Ground-state energy of soft matter on a line with the soft-core repulsion 1/(1 + (r/0.95)⁸)

Identical classical particles lie on a line at mean density 1, with the pair energy v(r) = 1/(1 + (r/0.95)⁸). They may coincide. Bound e₀, the infimum of the energy per particle e over all periodic configurations, with any cell and any number of particles in it.

Bounds are rounded outwards (lower ones down, upper ones up). Unless stated otherwise, gaps come from the printed bounds.

Poisson summation gives, for any smooth and rapidly falling radial h,
e = [ĥ(0) − h(0)]/2 + ½ Σ n (v − h)(r) + ½ Σ m ĥ(k),
where n is the mean number of partners at distance r, m ≥ 0 is the Bragg intensity at |k| > 0 (1 for each reciprocal vector of a lattice), and transforms use exp(−2πik·x). The first term is Cohn and Kumar's bound if h ≤ v and ĥ ≥ 0. Numerically v̂(0) = 1.950, and v̂ dips to −0.26 at k = 0.73, so h = v isn't allowed. The evenly spaced crystal has its first Bragg shell at 1.000, and putting that at the dip would take (1.000/0.73) = 1.4 particles per site.

The best trial crystal from a wider scan, and four of its rivals, with each pair on a site costing v(0) = 1. Both v and e use the unrounded r, and e covers all shells, with the tail bounded.
crystal | per site | first three r (n) on other sites | v(r) | e, at most
trimerized (gaps 9:9:2) | 1 | 0.3 (0.67), 1.35 (1.33), 1.65 (1.33) | 1.00, 0.0567, 0.0119 | 0.3793
evenly spaced | 1 | 1 (2), 2 (2), 3 (2) | 0.399, 0.00258, 0.000101 | 0.402
evenly spaced | 2 | 2 (4), 4 (4), 6 (4) | 0.00258, 1.01×10⁻⁵, 3.95×10⁻⁷ | 0.506
evenly spaced | 3 | 3 (6), 6 (6), 9 (6) | 0.000101, 3.95×10⁻⁷, 1.5×10⁻⁸ | 1.001
evenly spaced | 4 | 4 (8), 8 (8), 12 (8) | 1.01×10⁻⁵, 4.0×10⁻⁸, 1.5×10⁻⁹ | 1.51
Thick alternating slabs of two crystals do better: evenly spaced with 2 per site (volume 0.7 per particle, e ≤ 0.5865) and evenly spaced with 1 per site (volume 1.17 per particle, e ≤ 0.1597). The lever rule gives them 17/47 and 30/47 of the particles, so e₀ ≤ 0.3141.

A certificate of degree 3. With x = 0.5πr² and y = πk²/0.5, the transform takes x, x², x³ times e⁻ˣ to 0.5 − y, 0.75 − 3y + y², 1.875 − 11.25y + 7.5y² − y³ times 0.5^(−1/2) e⁻ʸ. So
h = (0.999 + 0.185x + 0.0624x² − 0.0467x³) e⁻ˣ has
ĥ = 0.5^(−1/2) (1.0507375 + 0.153175y − 0.28785y² + 0.0467y³) e⁻ʸ.
Interval arithmetic proves h ≤ v and ĥ ≥ 0. It's nearly tight at r = 0 (v = 1.000, h = 0.9990), r = 1.29 (v = 0.07962, h = 0.07873) and k = 0.78 (ĥ = 0.0012). With ĥ(0) = 1.4860 it gives e₀ ≥ 0.243.

Higher degrees, verified in the same way, with the best of five widths. Gaps are relative to the upper bound. The shells (uncertified) are the first with a weight over 0.001 in the relaxed optimum, the cheapest n, m ≥ 0 that obey Poisson's formula to that degree. No configuration need have them.
degree | x/πr² | r (n) | k (m) | lower bound | gap | seconds (for that width)
3 | 0.5 | 0 (0.28), 1.289 (2.62) | 0.784 (2.06) | 0.2459 | 22% | 0.04
7 | 0.25 | 0 (0.29), 1.294 (2.59), 2.587 (2.59) | 0.773 (2) | 0.2481 | 21% | 0.06
15 | 0.25 | 0 (0.29), 1.293 (2.59), 2.587 (2.59) | 0.773 (2), 1.546 (2) | 0.2481 | 21% | 0.1
Degrees 27 and 41 gave no better verified bound. So 0.2481 ≤ e₀ ≤ 0.3141.

The gap, from unrounded values, shell by shell in the best trial state (within a slab, m is multiplied by its density):
crystal, per site | shell | n or m | share of gap
evenly spaced, 2 | r = 0 | 1 | under 0.1%
evenly spaced, 2 | r = 1.4 | 4 | 3.5%
evenly spaced, 2 | k = 0.714 | 2.86 | 2.0%
evenly spaced, 2 | k = 1.429 | 2.86 | 0.1%
evenly spaced, 1 | r = 1.17 | 2 | 13.1%
evenly spaced, 1 | r = 2.34 | 2 | 2.3%
evenly spaced, 1 | k = 0.855 | 1.71 | 0.1%
evenly spaced, 1 | k = 1.709 | 1.71 | under 0.1%
The density difference between the slabs, which is intensity near k = 0, supplies 70.7%. Farther shells supply 8.2%.

The last h also proves e₀ ≥ 0.7481ρ − 0.5 at every density ρ. If no two particles are closer than r₀, h ≤ v is only needed beyond it, and degree 41 gives e ≥ 0.2759 for r₀ = 0.3, e ≥ 0.3094 for r₀ = 0.5 and e ≥ 0.3602 for r₀ = 0.7. So no configuration that keeps all particles 0.7 apart can reach e₀.

The relaxed optimum ignores that particles are indivisible. Its shells, unrounded, give the count X in a random interval of length 1.3 the variance 0.008, but an integer with that mean has at least 0.21. Averaging (X − 1)(X − 2) ≥ 0 gives Yamada's condition Σ n γ(r) ≥ 0.6, where γ is the overlap of two such windows, which ends at r = 1.3. So h + λγ ≤ v adds 0.3λ to the bound. With λ ≈ 0.45 and a new h of degree 15, 0.2760 ≤ e₀ ≤ 0.3141, which closes 42% of the gap. The first shells move to r (n) = 0 (0.46), 1.462 (2.92), 2.923 (2.92), 4.385 (2.92).